A lower bound on the ³P energy of As²⁷⁺ from three moments of the distance between electrons

In As²⁷⁺, N = 6 electrons move around a fixed nucleus of charge Z = 33. In atomic units their nonrelativistic Hamiltonian is H = Σ h_i + Σ 1/r_ij, with h = −½∇² − Z/r and the second sum over the 15 pairs. We bound E, the lowest energy with total spin S = 1, orbital angular momentum L = 1 and even parity, in the continuum and not just in a basis set. H conserves those and the z components of S and L, so we fix them all. States and levels of H always mean those of this sector. Working is shown rounded, but the final bounds have been verified in interval arithmetic from the exact integrals. Bounds on E are rounded outwards, and the windows between them come from the printed numbers. Some other working uses unrounded values, so its last digits may not match, and a number printed as zero may only be small.

Shells and pairs
The levels of h are −Z²/2n², which is −544.5 for the K shell (1s) and −136.125 for the L shell (2s and 2p). Call everything orthogonal to them external, or X. There h ≥ −Z²/18 = −60.5. The lowest occupation of the shells is K²L⁴, with a one-electron energy of −(3/2)Z² = −1633.5. It has two ³P terms, from the configurations A = 1s² 2s² 2p² and B = 1s² 2p⁴.

The mean of any function of r₁₂ in a pair state is a combination of the direct and exchange radial integrals F^k and G^k of its k-th Legendre component. For Z = 1 these are:
integral | r₁₂ | 1/r₁₂ | 1/r₁₂²
F⁰(1s,1s) | 35/16 | 5/8 | 2/3
F⁰(1s,2s) | 1007/162 | 17/81 | 0.09007
G⁰(1s,2s) | −896/19683 | 16/729 | 512/10935
F⁰(1s,2p) | 2549/486 | 59/243 | 0.08833
G¹(1s,2p) | −896/2187 | 112/2187 | 256/3645
F⁰(2s,2s) | 2167/256 | 77/512 | 4/105
F⁰(2s,2p) | 2001/256 | 83/512 | 17/420
G¹(2s,2p) | −837/256 | 45/512 | 3/56
F⁰(2p,2p) | 1815/256 | 93/512 | 11/210
F²(2p,2p) | −165/256 | 45/512 | 2/21

They scale as 1/Z, Z and Z². Here are the pair states at Z = 33, with the mean number of pairs that the ³P terms have in each.
pair | number in A | number in B | integrals | ⟨r₁₂⟩ | ⟨1/r₁₂⟩ | ⟨1/r₁₂²⟩
1s² ¹S | 1 | 1 | F⁰ | 0.06629 | 20.62 | 726.0
1s2s ¹S | 1 | 0 | F⁰ + G⁰ | 0.1870 | 7.650 | 149.1
1s2s ³S | 3 | 0 | F⁰ − G⁰ | 0.1897 | 6.202 | 47.09
1s2p ¹P° | 1 | 2 | F⁰ + (1/3)G¹ | 0.1548 | 8.576 | 121.7
1s2p ³P° | 3 | 6 | F⁰ − (1/3)G¹ | 0.1631 | 7.449 | 70.70
2s² ¹S | 1 | 0 | F⁰ | 0.2565 | 4.963 | 41.49
2s2p ¹P° | 1 | 0 | F⁰ + (1/3)G¹ | 0.2038 | 6.316 | 63.52
2s2p ³P° | 3 | 0 | F⁰ − (1/3)G¹ | 0.2699 | 4.383 | 24.63
2p² ¹S | 0 | 1/3 | F⁰ + (2/5)F² | 0.2070 | 7.154 | 98.53
2p² ³P | 1 | 4 | F⁰ − (1/5)F² | 0.2188 | 5.414 | 36.30
2p² ¹D | 0 | 5/3 | F⁰ + (1/25)F² | 0.2141 | 6.110 | 61.19
The pairs 2s² ¹S and 2p² ¹S have the same symmetry. The element between them, −G¹(2s,2p)/√3, is 0.05720 for r₁₂, −1.675 for 1/r₁₂ and −33.68 for 1/r₁₂². That is all that connects A and B, with a factor √3/3.

The upper bound
Summed over the pairs, the repulsion is 20.62 + 7.650 + 3·6.202 + 8.576 + 3·7.449 + 4.963 + 6.316 + 3·4.383 + 5.414 = 107.6 in A, likewise 116.7 in B, and −1.0 between them. The lower eigenvalue of that matrix is 107.5, so the hydrogenic state has the energy −1526.0. With Z − q in place of Z in its orbitals, it has −(3/2)(Z² − q²) + 3.259(Z − q). That is least at q = 1.09, and gives E ≤ −1527.7. Hydrogenic orbitals with the separate charges 32.7 for 1s, 31.4 for 2s and 30.5 for 2p, made orthogonal in order of n, give E ≤ −1528.6 from A alone.

A first lower bound
Bazley's inequality says that 1/r₁₂ ≥ Π(Π r₁₂ Π)⁻¹Π for any projector Π on pair states. For each pair we may choose Π according to where the other electrons are, since that commutes with everything that acts on the pair. Take Π to project on the KK, KL or LL pair states, whichever makes the number of K electrons 2. The resulting Hamiltonian conserves the occupation of the shells. With two K electrons, each pair within the K and L shells keeps a repulsion of 1/⟨r₁₂⟩. The exception is 2s² ¹S with 2p² ¹S, whose 2 × 2 matrix has to be inverted. That gives them 4.154 and 5.147, with −1.148 between them. All other pairs keep nothing.

In K²L⁴ the repulsion kept is 15.09 + 5.348 + 3·5.270 + 6.460 + 3·6.132 + 4.154 + 4.906 + 3·3.705 + 4.571 = 85.8 in A, likewise 92.6 in B, and −0.7 between them. The lower eigenvalue of that matrix is 85.8, which gives an energy of −1547.7. In K²L³X, the K and L electrons must have spin 1/2 or 3/2. Of such terms, 1s² 2s² 2p with 1s² 2p³ ²P° keeps the least repulsion, 15.09 + 5.348 + 3·5.270 + (1/2)·6.460 + (3/2)·6.132 + 4.154 + (1/2)·4.906 + (3/2)·3.705 = 60.8 in 1s² 2s² 2p, likewise 66.6 in 1s² 2p³, and −0.9 between them. The lower eigenvalue of that matrix is 60.7. In the same way, each other occupation that occurs in the sector has a floor under its energy.
occupation | one-electron energy ≥ | lowest term | repulsion kept | floor
K²L³X | −1557.9 | 1s² 2s² 2p with 1s² 2p³ ²P° | 60.7 | −1497.2
K²L²X² | −1482.2 | 1s² 2s² with 1s² 2p² ¹S | 40.1 | −1442.1
KL⁵ | −1225.1 | – | 0 | −1225.1
KL⁴X | −1149.5 | – | 0 | −1149.5
KL³X² | −1073.9 | – | 0 | −1073.9
L⁶ | −816.8 | – | 0 | −816.8
L⁵X | −741.1 | – | 0 | −741.1
L⁴X² | −665.5 | – | 0 | −665.5
Of the remaining occupations that symmetry doesn't rule out, K²LX³ has the lowest floor, −1381.0.
Every floor is higher, so E ≥ −1547.8.

Spending the spare energy
The other occupations have energy to spare, and we can trade it for more repulsion in the lowest one. Write V = 1/r₁₂, W = Π(Π r₁₂ Π)⁻¹Π and Q = 1 − Π. Bazley's inequality loses Δ = ΠVΠ − W. For any operator Y, expanding (1 − r₁₂Y)†V(1 − r₁₂Y) ≥ 0 gives V ≥ Y + Y† − Y†r₁₂Y. With Y = (1 − τ)W + τVΠ, that is V ≥ ΠVΠ − (1 − τ)²Δ + τ(QVΠ + ΠVQ). The last term takes the pair out of Π, and we remove it by completing a square with any κ > 0:
V ≥ ΠVΠ − (1 − τ)²Δ − τ²σ²/κ − κQ, where σ² = ΠV²Π − (ΠVΠ)².
The best τ is Δκ/(Δκ + σ²), which recovers τΔ. In return, a pair that is outside Π now attracts with strength κ. We use this only where the other electrons' shells are those of K²L⁴ less a pair in Π, with its own κ and τ for KK, KL and LL pairs, and keep Bazley's inequality elsewhere.

For example, 1s2p ³P° has Δ = 7.449 − 1/0.1631 = 1.32 and σ² = 70.70 − 7.449² = 15.2. For small κ a class of pairs recovers about κΔ²/σ². Summed over the pairs:
pairs | Δ | σ² | Δ²/σ² in A
KK | 5.54 | 301 | 0.10
KL | 11.2 in A, 12.1 in B | 210 in A, 188 in B | 0.59
LL | 5.09 in A, 6.44 in B, −0.304 between | 60.9 in A, 82.6 in B, −7.73 between | 0.43

Each other occupation pays for every pair whose removal leaves the same shells as removing a pair from K²L⁴. Its spare energy, the height of its floor above −1547.7, has to cover both that payment and the gain in the bound.
occupation | spare energy | payment
K²L³X | 50.5 | 2κ_KL + 3κ_LL
K²L²X² | 105.6 | κ_LL
KL⁵ | 322.6 | 5κ_KK + 10κ_KL
KL⁴X | 398.2 | κ_KK + 4κ_KL
KL³X² | 473.8 | κ_KL
L⁶ | 731.0 | 15κ_KK
L⁵X | 806.6 | 5κ_KK
L⁴X² | 882.2 | κ_KK

The occupation with the least to spare for each payment is K²L³X. A unit of its spare energy buys at first 0.59/2 = 0.30 from KL pairs or 0.43/3 = 0.14 from LL pairs. It pays nothing for KK pairs, so only the other occupations limit κ_KK. We optimize the prices in several forms, to two digits, and note which occupation has the least left over.
form | κ_KK | κ_KL | κ_LL | least left over | gain
all equal | 8.8 | 8.8 | 8.8 | K²L³X | 6.5
only KK pairs | 48 | 0 | 0 | L⁶ | 2.6
only KK and KL pairs | 20 | 21 | 0 | K²L³X | 7.4
only KK and LL pairs | 48 | 0 | 15 | K²L³X | 5.4
all free | 36 | 13 | 5.3 | K²L³X | 8.3

The proof
KK pairs: σ²/κ is 301/36 = 8.35, so take τ = 0.40 ≈ 5.54/(5.54 + 8.35). The loss is 0.60²·5.54 + 0.40²·8.35 = 3.33.
KL pairs: σ²/κ is 210/13 = 16.2, so take τ = 0.41 ≈ 11.2/(11.2 + 16.2). The loss is 0.59²·11.2 + 0.41²·16.2 = 6.60 in A, 6.65 in B.
LL pairs: σ²/κ is 60.9/5.3 = 11.5, so take τ = 0.31 ≈ 5.09/(5.09 + 11.5). The loss is 0.69²·5.09 + 0.31²·11.5 = 3.53 in A, 4.56 in B, −0.285 between.
So K²L⁴ keeps a repulsion of 94.2 in A, 102.2 in B and −0.7 between them, with the lower eigenvalue 94.1, for an energy of −1539.4. After paying, the lowest other floors are −1497.2 − 2·13 − 3·5.3 = −1539.1 for K²L³X, −1225.1 − 5·36 − 10·13 = −1535.1 for KL⁵ and −1442.1 − 5.3 = −1447.4 for K²L²X².

Result
−1539.4 ≤ E ≤ −1528.6. The window of 10.8 is 10% of the hydrogenic state's repulsion, where Bazley's inequality alone left 19.2.